Resonant atoms and molecules on the square–octagon lattice at filling 1

Each site of the infinite square–octagon lattice (the 4.8.8 tiling, whose squares are joined by link bonds) holds any number of atoms a and molecules b, with n = n_a + 2n_b. A site has 2 square bonds and 1 link bond.
H = −Σ_square K_ij − ½ Σ_link K_ij + Σ u_i, with K_ij = a_i†a_j + ½b_i†b_j + h.c. and u = (3/2)n(n − 1) + 3n_b − ¾(b†a² + h.c.).
Bound e, the lowest energy per site at mean density ⟨n⟩ = 1.

Bounds and percentage ranges are rounded outwards (lower ends down, upper ends up), and the tail's coefficients down. Gaps and other percentages come from the printed numbers.

Anderson's bound writes H as a sum of overlapping cluster Hamiltonians h, each at least its lowest level. Single bonds need no chemical potential here. Each h conserves N = Σ n, so small N can be diagonalized (levels at or near the minimum are rounded down, to certified floors). For the tail of large N, h is bounded by a sum of one-site floors, since ±K_ij ≤ n_i + n_j, and b†a² + h.c. ≤ 4n_b + ¼n_a(n_a − 1) gives u ≥ −(21/16)n + (21/16)n².
A square bond has h = −K₁₂ + 0.4(u₁ + u₂). On |b, 0⟩, |a, a⟩, |a², 0⟩ (symmetrized) it is [1.9, 0, −0.3√2; 0, 0, −2; −0.3√2, −2, 1.2]. For N = 0…4 the lowest levels are 0, −1, −1.5071, −1.469, −0.882. For whole n the floor is 0.525n² − 1.525n ≥ n − 2.95 on each end, so h ≥ N − 5.9, which is at least −0.9 from N = 5 on.
A link bond has 1/2 times the h of a square bond.
So e ≥ −1.5071 + 1/2 × (−0.7536) ≥ −1.884.

For the star of bonds around a site, let h be 0.61u + 0.12n at the centre, plus the mean of 0.34u + 0.34n − K over its 2 square neighbours, plus 0.05u + 0.15n − 0.25K for its link neighbour. For N = 0…9 the lowest levels are 0, −0.607, −0.908, −1.038, −1.0481, −0.958, −0.774, −0.499, −0.135, 0.317. For whole n the floor is 0.80062n² − 1.9307n ≥ 0.3n − 1.43008 on the centre, 0.22312n² − 0.55313n ≥ 0.3n − 0.81378 on each of 2 tips and 0.065625n² − 0.16563n ≥ 0.3n − 0.81252 on one tip, so h ≥ 0.3N − 3.87016, which is at least −0.8702 from N = 10 on. The stars add up to H with u replaced by u + 0.61n, so e ≥ −0.61 − 1.0481 ≥ −1.659.

Trial states bound e from above. The best Gutzwiller product of one-site states that was found has probabilities P(0), P(1), … ≈ 0.253, 0.522, 0.200, 0.024, 0.001, <0.001, … with |⟨a⟩| = 0.95 and |⟨b⟩| = 0.06. From its unrounded amplitudes, on-site energy 0.7832 and hopping −2.2449 give e ≤ −1.461. Products of clusters of 2 sites, holding 1/2 of the square bonds, give −1.485. Those of 3 sites, holding 1/2 of the square bonds and 1/3 of the link bonds, give −1.488.

In the table, a cluster's bonds first have equal weights within a class, each with its share of its ends. Then each u, n and bond gets its own weight. The chemical potential is optimized for every entry. Sectors up to the listed N (lower for a row's smaller clusters) are certified one by one, on symmetric states, which hold the lowest level by Perron–Frobenius. Gaps from the reweighted bounds to −1.488 are relative to T = 2.25, the size of the hopping energy in the cluster product.
clusters | sites | N ≤ | states in the largest sector | e ≥ (equal) | e ≥ (reweighted) | gap | seconds
bonds | 2, 2 | 18 | 195 | −1.884 | −1.884 | 18% | 0.3
pairs of adjacent bonds of one class + link bonds | 3, 2 | 8 | 158 | −1.765 | −1.755 | 12% | 0.1
stars | 4 | 10 | 1572 | −1.664 | −1.659 | 7.6% | 0.4
4-rings + link bonds | 4, 2 | 10 | 432 | −1.711 | −1.704 | 9.6% | 0.2

Once averaged over the lattice's symmetries, a state has the same ⟨n⟩, ⟨u⟩ and ⟨K⟩ throughout each class, and reweighting exploits that. The optimum of the equally weighted stars has these uncertified averages:
part | averages | its best share of the class's u or K
α: 1 site of degree 3 | ⟨n⟩ = 1.00, ⟨u⟩ = 0.69 | 0.61
β: 2 sites of degree 1 | ⟨n⟩ = 1.00, ⟨u⟩ = 0.62 | 0.34
γ: 1 site of degree 1 | ⟨n⟩ = 0.99, ⟨u⟩ = 0.55 | 0.05
2 square bonds α–β | ⟨K⟩ = 1.87 | 1.00
1 link bond α–γ | ⟨K⟩ = 1.79 | 1.00
After reweighting, ⟨u⟩ = 0.66 on sites, ⟨K⟩ = 1.86 on square bonds and ⟨K⟩ = 1.83 on link bonds. Leaving the weights of n or of u unoptimized gives −1.660 or −1.664. With all weights free, also making equivalent sites agree on every P(n) up to n = 4 gives −1.658. At the reweighted optimum (−1.659) the 4-site cluster has N = 4, and P(n) ≈ 0.223, 0.567, 0.196, 0.014, <0.001, … on a site of degree 3, against 0.247, 0.531, 0.199, 0.022, 0.001, <0.001, … in the cluster product. Thus −1.658 ≤ e ≤ −1.488, and the Gutzwiller bound is too high by 1.2% to 8.8% of T.

With the hopping scaled by s, using reweighted stars:
s | e ≥ | Gutzwiller e ≤
1/4 | −0.140 | −0.029
1/2 | −0.559 | −0.408
3/4 | −1.090 | −0.913
5/4 | −2.245 | −2.031
3/2 | −2.841 | −2.615
2 | −4.051 | −3.804
As e is concave in s, the true hopping energy at s = 1 is at least (−4.051 + 1.488)/1 = −2.563 and at most (−1.488 + 0.559)/0.5 = −1.858.